Second-order bounds on the dipole moment μ_z of OHCHCHCHCHBH₂

C₄H₇BO is the planar all-trans zigzag OH–CH–CH–CH–CH–BH₂, numbered 1 to 6 in that order. Its chain bonds lie in the yz plane at ±30° to +y, with the even atoms towards +z, and all its angles are 120°, with the zigzag continued by the H on O1. It has O1–C2 = 1.34, C2–C3 = 1.36, C3–C4 = 1.44, C4–C5 = 1.37, C5–B6 = 1.53, O–H = 0.97, C–H = 1.09 and B–H = 1.19 Å. Ĥ is the Coulomb Hamiltonian of 6 π electrons (38 more are frozen) in 6 orbitals: π₁² π₂² π₃² of Hartree–Fock (RHF) in cc-pVDZ, and the 3 virtual π combinations closest to the STO-3G space. Its rounded integrals define a finite-basis problem, not the continuum one. Energies are in Eh, with totals counted from E(RHF) = −255.055 Eh. The Fock levels are π₁ −0.596 (75% on O1), π₂ −0.432 (34% on C4), π₃ −0.301 (33% on C5), π₄ 0.151 (35% on B6), π₅ 0.300 (37% on B6) and π₆ 0.411 (31% on C5). Percentages are uncertified weights of orbitals on atoms and, below, of vectors in excitations i → a of the RHF determinant (only the largest are listed).

ψ is the lowest of 175 ¹A′ states (in Cs), and A is the dipole moment μ_z, Σqz over all charges q, about the centre of nuclear charge (in D). Operators are projected on these states. Enclose ⟨A⟩ in ψ with a width quadratic in the error of the trial states φ: Ritz vectors in the Hartree–Fock determinant's Krylov spaces. A sharp floor under the second level may be used. Bounds are rounded outwards. Widths are taken from the printed bounds; other table entries, intermediate steps and diagnostics use unrounded values.

As exceptions, shares of the width and ratios quoted in the text come from the printed numbers. The bound s on the sine of φ's angle to ψ is rounded up.

The one-electron matrix of A has the rounded eigenvalues −2.03, −1.67, −1.45, 1.61, 1.7, 1.88, and the frozen electrons add −2.32. Filling the unrounded ones from either end with 3 pairs gives A₋ = −12.7 ≤ A ≤ A₊ = 8.1. The second ¹A′ level (87% π₃ → π₄), rounded down, is β = 0.233. A verified Cholesky factorization of Ĥ − β plus a rank-one term proves that only ψ lies below it (this step needs the whole matrix, and is not timed below). Let E and a be the means in φ, r = (Ĥ − E)φ, σ = ‖r‖ and f = (A − a)φ. By Temple and Eckart, the sine of φ's angle to ψ is at most s = σ/√(σ² + (β − E)²).

For x ⊥ φ, subtracting [Ĥ, |x⟩⟨φ| − |φ⟩⟨x|] from A leaves ⟨A⟩ unchanged since ψ is an eigenstate (the hypervirial theorem). In φ, the mean becomes a′ = a − 2⟨r, x⟩ and the spread ρ = ‖f − Kx‖, where K is Ĥ − E projected off φ. Splitting ψ along and across φ then puts ⟨A⟩ between a′ ∓ 2sρ + s²(A∓ − a′ ∓ 2σ‖x‖), and solving Kx ≈ f removes the term linear in s.

Krylov 6 has E = −0.0463 and σ = 0.008536, so s = 0.008536/√(0.008536² + 0.2793²) ≈ 0.0306. It has a = 1.3526, ‖f‖ = 2.939 and ⟨r, f⟩ = −0.000364. On f, K has mean 0.55216 and root mean square 0.56448, so the best multiple is x = (0.55216/0.56448²) f = 1.73 f, with ρ = 2.939×√(1 − (0.55216/0.56448)²) ≈ 0.611. With x minimizing ρ among m vectors f, Kf, …:
m | ms | ρ | ‖x‖ | a′ | 2sρ | lower | upper
0 | – | 2.94 | 0 | 1.3526 | 0.180 | 1.15 | 1.54
1 | 0.4 | 0.611 | 5.09 | 1.3539 | 0.0373 | 1.303 | 1.398
2 | 2 | 0.315 | 5.47 | 1.3519 | 0.0192 | 1.319 | 1.378
4 | 4 | 0.115 | 5.66 | 1.3510 | 0.00706 | 1.330 | 1.365
8 | 6 | 0.0194 | 5.73 | 1.3498 | 0.00118 | 1.335 | 1.358
16 | 8 | 0.000292 | 5.73 | 1.3496 | 1.78×10⁻⁵ | 1.336 | 1.356

At m = 8 the bounds are 1.3498 − 0.00118 − 0.000933×(14.05 + 0.098) and 1.3498 + 0.00118 + 0.000933×(6.75 + 0.098). The two terms in ρ are then 10% of the width, against 92% at m = 0. The last x is 33% π₃ → π₅, 30% π₂ → π₆ and 7.8% π₃ → π₄, and its largest contributions to a′ − a are −0.0090 (π₃ → π₄), −0.0033 (π₃ → π₅) and 0.0033 (π₂ → π₆).

Diagonalization gives 1.349315, from which these errors are counted. Each row uses the first m within 15% of its best width, and the last column divides its width by 0.196, the distance from RHF's 1.545 to the uncertified true 1.349 (A₋ or A₊ marks a bound no better than that):
φ | dimension | σ | s | error of a | of the last a′ | width at m = 0 | m used | lower | upper | relative width
RHF | 1 | 0.187 | 0.627 | 0.20 | −0.031 | 17 | 2 | −6 | 6 | 61
Krylov 2 | 2 | 0.0726 | 0.257 | 0.16 | −0.0032 | 4.5 | 4 | 0.3 | 2.0 | 8.7
Krylov 4 | 4 | 0.0207 | 0.0742 | 0.061 | 0.0013 | 1.0 | 8 | 1.26 | 1.40 | 0.71
Krylov 6 | 6 | 0.00854 | 0.0306 | 0.0033 | 0.00024 | 0.39 | 8 | 1.335 | 1.358 | 0.12
Krylov 8 | 8 | 0.00275 | 0.00986 | −0.0038 | 2.1×10⁻⁵ | 0.13 | 16 | 1.3479 | 1.3500 | 0.011
Krylov 12 | 12 | 0.000381 | 0.00137 | −0.00038 | 3.9×10⁻⁷ | 0.017 | 16 | 1.349288 | 1.349329 | 0.00021

From Krylov 2 to Krylov 12, s falls 190-fold, the plain width 260-fold and the corrected one 41000-fold. The RHF value, 1.5448504, is first excluded by Krylov 4, and Krylov 12 proves that correlation in this space lowers ⟨A⟩ by 0.195521 to 0.195563 D. ⟨A⟩ is positive, as Krylov 2 is the first to prove. Of the uncertified shift, −0.196, changes of occupation (chiefly π₂ −0.047, π₃ −0.079, π₄ +0.065, π₅ +0.036 and π₆ +0.031) supply −0.162. The other −0.034 is off-diagonal, A_pq times the density matrix, with its largest terms from π₃–π₄ (2×0.608×(−0.0532) ≈ −0.065), π₄–π₅ (2×0.827×0.0305 ≈ 0.050) and π₃–π₅ (2×1.18×(−0.00890) ≈ −0.021).

Changing C4–C5 from 1.37 Å, with new orbitals, Krylov 12 gives:
C4–C5 | RHF | range | s | m | ρ | a′ | lower | upper
1.20 Å | 1.47 | [−13.1, 7.8] | 0.00093 | 16 | 8.8×10⁻⁵ | 1.346980 | 1.346967 | 1.346986
1.50 Å | 1.63 | [−12.4, 8.3] | 0.0020 | 16 | 0.00028 | 1.351035 | 1.350983 | 1.351062
1.60 Å | 1.72 | [−12.2, 8.4] | 0.0025 | 16 | 0.00039 | 1.35032 | 1.35023 | 1.35037

So ⟨A⟩ is higher at 1.50 Å than at any other value shown.